Four protons in the 0g9/2 shell with pairing and a hexadecapole force: bounds on the ground state

Four protons occupy one j = 9/2 orbit, a finite basis of 10 states, as in the simplest model of ⁹⁴Ru on a ⁹⁰Zr core. In MeV,
H = −2 n₀ − 0.02 n₂ + 0.41 n₄ − 0.38 n₆ + 0.43 n₈,
where n_J counts the pairs of angular momentum J = 0, 2, …, 8. The pair energies are those of a hexadecapole–hexadecapole attraction, rounded, with a further 1 MeV of attraction for J = 0. Bound E, the lowest of the 18 levels with any total spin I.

After allowing for any numerical error, bounds are rounded outwards (lower ones down, upper ones up), and the certificate's collected terms down. Gaps and percentages come from the printed numbers.

⟨H⟩ depends only on the mean n_J ≥ 0, so minimizing it under any conditions that every state obeys bounds E from below. There are 4·3/2 = 6 pairs, so E ≥ 6·(−2) = −12. That minimum has n₀ = 6.

The square of the rank-k multipole operator (k = 1, …, 9) can't be negative. Recoupled into pairs, it is G_k = 4 + 2 Σ R_k(J) n_J ≥ 0, with R_k(J) = −10{9/2 9/2 J; 9/2 9/2 k} (a 6j symbol). With v particles unpaired (the seniority), the quasi-spin Casimir gives n₀ = (4 − v)(8 − v)/20. The levels divide into 1 with v = 0, 4 with v = 2 and 13 with v = 4, so n₀ ≤ 8/5.

Of these 10 inequalities the minimum violates six. Each step imposes the violated one that raises the bound most. Only the closest runners-up are named, and bounds come from the unrounded minima.
1. Imposing n₀ ≤ 8/5 gives E ≥ −4.872, at n₀ = 8/5 and n₆ = 22/5. In its place, G₁ (which was −8.0) would give −5.318, G₉ (which was −8.0) would give −5.452 and G₅ (which was −8.0) would give −5.851.
2. G₇ = 4 − (43758 n₀ − 21216 n₂ + 11288 n₄ + 12597 n₆ + 927 n₈)/21879 is −26/15 there. Imposing G₇ ≥ 0 gives E ≥ −4.469, at n₀ = 8/5, n₂ ≈ 1.12 and n₆ ≈ 3.28. In its place, G₁ (which was −0.53) would give −4.516 and G₅ (which was −0.27) would give −4.755.
3. G₁ = 4 − (198 n₀ + 174 n₂ + 118 n₄ + 30 n₆ − 90 n₈)/99 is −2.16 there. Imposing G₁ ≥ 0 gives E ≥ −3.603, at n₀ = 8/5, n₂ = 24/35, n₆ ≈ 2.45 and n₈ ≈ 1.26. In its place, G₉ (which was −0.49) would give −4.255.
Now all 10 hold. For a certificate, subtract the conditions with rounded multipliers, collect terms, and give all 6 pairs the lowest coefficient:
H ≥ H − 0.073 (8/5 − n₀) − 0.61 G₇ − 0.4 G₁
≥ −4.1568 + 0.0930 n₀ + 0.0915 n₂ + 1.2014 n₄ + 0.0924 n₆ + 0.0922 n₈
≥ −4.1568 + 6·0.0915 ≥ −3.608. The unrounded certificate, which isn't printed, proves the stronger −3.603.
Leaving out one group at a time, the linear program falls to −4.872 without the odd-rank G_k, and can spare seniority or the even-rank G_k.

Trial states in this sector bound E from above. The one of seniority 0, with n_J ≈ 1.60, 0.50, 0.90, 1.30, 1.70, gives E ≤ −2.603. The best vector in 18 determinants (6 ms), with n_J ≈ 1.30, 0.69, 0.03, 3.13, 0.86, gives E ≤ −3.4173. The best vector's excess of 0.1907 MeV over −3.608 comes from the certificate's terms (multiplier times value in the unrounded state), led by 0.61·0.222 for G₇ (71%), 1.1099·0.0251 for n₄ (15%) and 0.073·0.302 for (8/5 − n₀) (12%).

For O of the form a†a†a† (T1) or a†a†a (T2), the three-body terms of O†O + OO† ≥ 0 cancel, which leaves 22 matrix conditions on the n_J, of size ≤ 5. Step 3 violates ten, above all T2 at rank 3/2. That one implies −103 n₀ − 47 n₂ + 255 n₄ + 93 n₆ − 67 n₈ ≥ 0, where step 3 has −54, and this cut alone gives −3.595. With all 22, a minimum (uncertified) has n_J ≈ 1.30, 0.69, 0.03, 3.11, 0.87.
conditions | E ≥ | gap | time
sum rules | −12.000 | 218% | <1 ms
linear program | −3.603 | 4.7% | <1 ms
+ T1 | −3.540 | 3.1% | 10 ms
+ T2 | −3.4181 | 0.020% | 40 ms
Gaps to the upper bound are shares of the 3.9453 MeV of binding below 0.5280, the mean energy of all states. So −3.4181 ≤ E ≤ −3.4173 MeV, with the lower bound from the T2 row, whose own certificate isn't printed.

For neighbouring particle numbers, the two lower bounds and the upper one are:
protons | levels | linear program | + T1, T2 | E ≤
2 | 5 | −2.00 | −2.00 | −1.99
3 | 10 | −2.44 | −2.37 | −1.70
4 | 18 | −3.61 | −3.42 | −3.41
5 | 20 | −4.22 | −2.62 | −1.90
6 | 18 | −2.82 | −2.63 | −2.62
The second difference E(3) + E(5) − 2E(4) is therefore between 1.83 and 3.24 MeV. So E(4) lies below the mean of its neighbours.